Quantum free energy of a crystal with the Lieb structure at T = 1/10

An infinite planar crystal has lattice vectors (2, 0) and (0, 2), with A of mass 1 at (0, 0) and B of mass 2 at (1, 0), (0, 1). Each pair along a unit vector n has energy ½κ(n·(u − u′))² in its in-plane displacements, with κ = 1 at distance 1 and κ = 1 at distance √2. With ħ and Boltzmann's constant 1, bound W, the excess of the quantum over the classical free energy per mode.

Bounds are rounded outwards (lower ones down, upper ones up), and the gaps between them come from the printed numbers.

W is the mean of g = T ln(sinh y/y), y = 5√x, over the eigenvalues x = ω² of D, the matrix of force constants with each row divided by the mass of its site. As a sum of T ln(1 + x/ν²) over Matsubara frequencies ν, g(x) has derivatives of alternating sign. Since (a − b)² ≤ 2a² + 2b² for each spring, x is at most twice the highest ω² of one atom with the rest clamped, so x ≤ 4.

Site A has four springs of 1 to mass 2, so its own block of D has eigenvalues 2, 2 and it adds to tr D² 2×2² + 4×1/2 = 10.
Each of the two sites B has four springs of 1 to mass 2 and two springs of 1 to mass 1, so its own block of D has eigenvalues 1, 2 and it adds to tr D² 1² + 2² + 4×1/4 + 2×1/2 = 7.

For k = 0, 1, …, the moments mₖ = ⟨xᵏ⟩ begin 1, 5/3, 4, 67/6, 135/4, 320/3, 2769/8, 36535/32. The means of (4 − x)xᵏ begin 7/3, 8/3, 29/6, 131/12, 85/3, 1933/24.

A Gauss, Radau or Lobatto rule replaces the spectrum by a few weighted nodes with the same moments up to order K, fixing none, one or both ends of x's range as nodes. The others are the roots of a polynomial that is orthogonal under the weight which vanishes at those ends. The rule integrates a Hermite interpolant of g, whose remainder has one sign, so rules with a node at 0 give lower bounds and the others upper bounds.
K = 1: Lobatto gives (7/12) g(0) + (5/12) g(4), so W ≥ 0.291.
   Gauss gives g(5/3), so W ≤ 0.390.
K = 2: Radau gives (11/36) g(0) + (25/36) g(12/5), so W ≥ 0.347.
   Radau gives (49/60) g(8/7) + (11/60) g(4) ≈ 0.2430 + 0.1284, so W ≤ 0.372.
K = 3: Lobatto gives (25/116) g(0) + 0.67258 g(29/16) + (47/420) g(4) ≈ 0 + 0.27788 + 0.07838, so W ≥ 0.3562.
   Gauss, from the roots of 22x² − 81x + 47, gives 0.57784 g((81 − 5√97)/44) + 0.42216 g((81 + 5√97)/44) ≈ 0.12181 + 0.24305, so W ≤ 0.3649.
K = 4: Radau, from the roots of 94x² − 417x + 371, gives (52/371) g(0) + 0.5518 g(1.232) + 0.3080 g(3.205) ≈ 0 + 0.1734 + 0.1868, so W ≥ 0.3602.
   Radau, from the roots of 50x² − 151x + 69, gives 0.4706 g(0.5613) + 0.4640 g(2.459) + (52/795) g(4) ≈ 0.0815 + 0.2361 + 0.0458, so W ≤ 0.3634.
K = 5: Lobatto, from the roots of 276x² − 1094x + 853, gives (407/3412) g(0) + 0.50496 g(1.0669) + 0.3400 g(2.897) + 0.03574 g(4) ≈ 0 + 0.14288 + 0.19298 + 0.02503, so W ≥ 0.3608.
   Gauss, from the roots of 208x³ − 1102x² + 1481x − 383, gives 0.30318 g(0.33836) + 0.44585 g(1.6386) + 0.25097 g(3.3211) ≈ 0.03470 + 0.17169 + 0.15583, so W ≤ 0.3623.
K = 6: Radau, from the roots of 1532x³ − 9232x² + 15856x − 7223, gives (617/7223) g(0) + 0.34979 g(0.72421) + 0.340701 g(1.93167) + 0.224086 g(3.37023) ≈ 0 + 0.073931 + 0.147096 + 0.140480, so W ≥ 0.36150.
   Radau, from the roots of 1628x³ − 8032x² + 9800x − 2179, gives 0.26453 g(0.28513) + 0.445987 g(1.48285) + 0.27329 g(3.1657) + 0.01619 g(4) ≈ 0.02619 + 0.16007 + 0.16445 + 0.01134, so W ≤ 0.36205.

Gaps are relative to the last row's midpoint, W ≈ 0.362, and some odd K are skipped.
K | W ≥ | W ≤ | gap/W
6 | 0.36150 | 0.36205 | 0.15%
7 | 0.36163 | 0.36189 | 0.072%
8 | 0.36173 | 0.36185 | 0.033%
10 | 0.361783 | 0.361807 | 0.0066%
12 | 0.3617931 | 0.3617984 | 0.0015%
14 | 0.3617950 | 0.3617963 | 0.00036%
16 | 0.36179549 | 0.36179580 | 8.6×10⁻⁵%
These rules and 18 exact moments took 0.2 s. The Wigner–Kirkwood series begins 25/36 − 25/18 + 41875/6804 − 15625/448 ≈ −29.42, with growing terms. At K = 8, knowing only x ≤ 8 gives W ≤ 0.36187, and having no ceiling W ≤ 0.36189, which multiply the gap by 1.2 and 1.3.

Doubling the mass of every B changes the moments to 1, 7/6, 13/6, 227/48, 2113/192, …, and K = 16 then gives 0.27529737 ≤ W′ ≤ 0.27529744. The reduced isotopic partition-function ratio r per B has ln r = 3(W − W′)/T, so 2.594941 ≤ ln r ≤ 2.594953, where Bigeleisen and Mayer's first-order formula gives 6.25.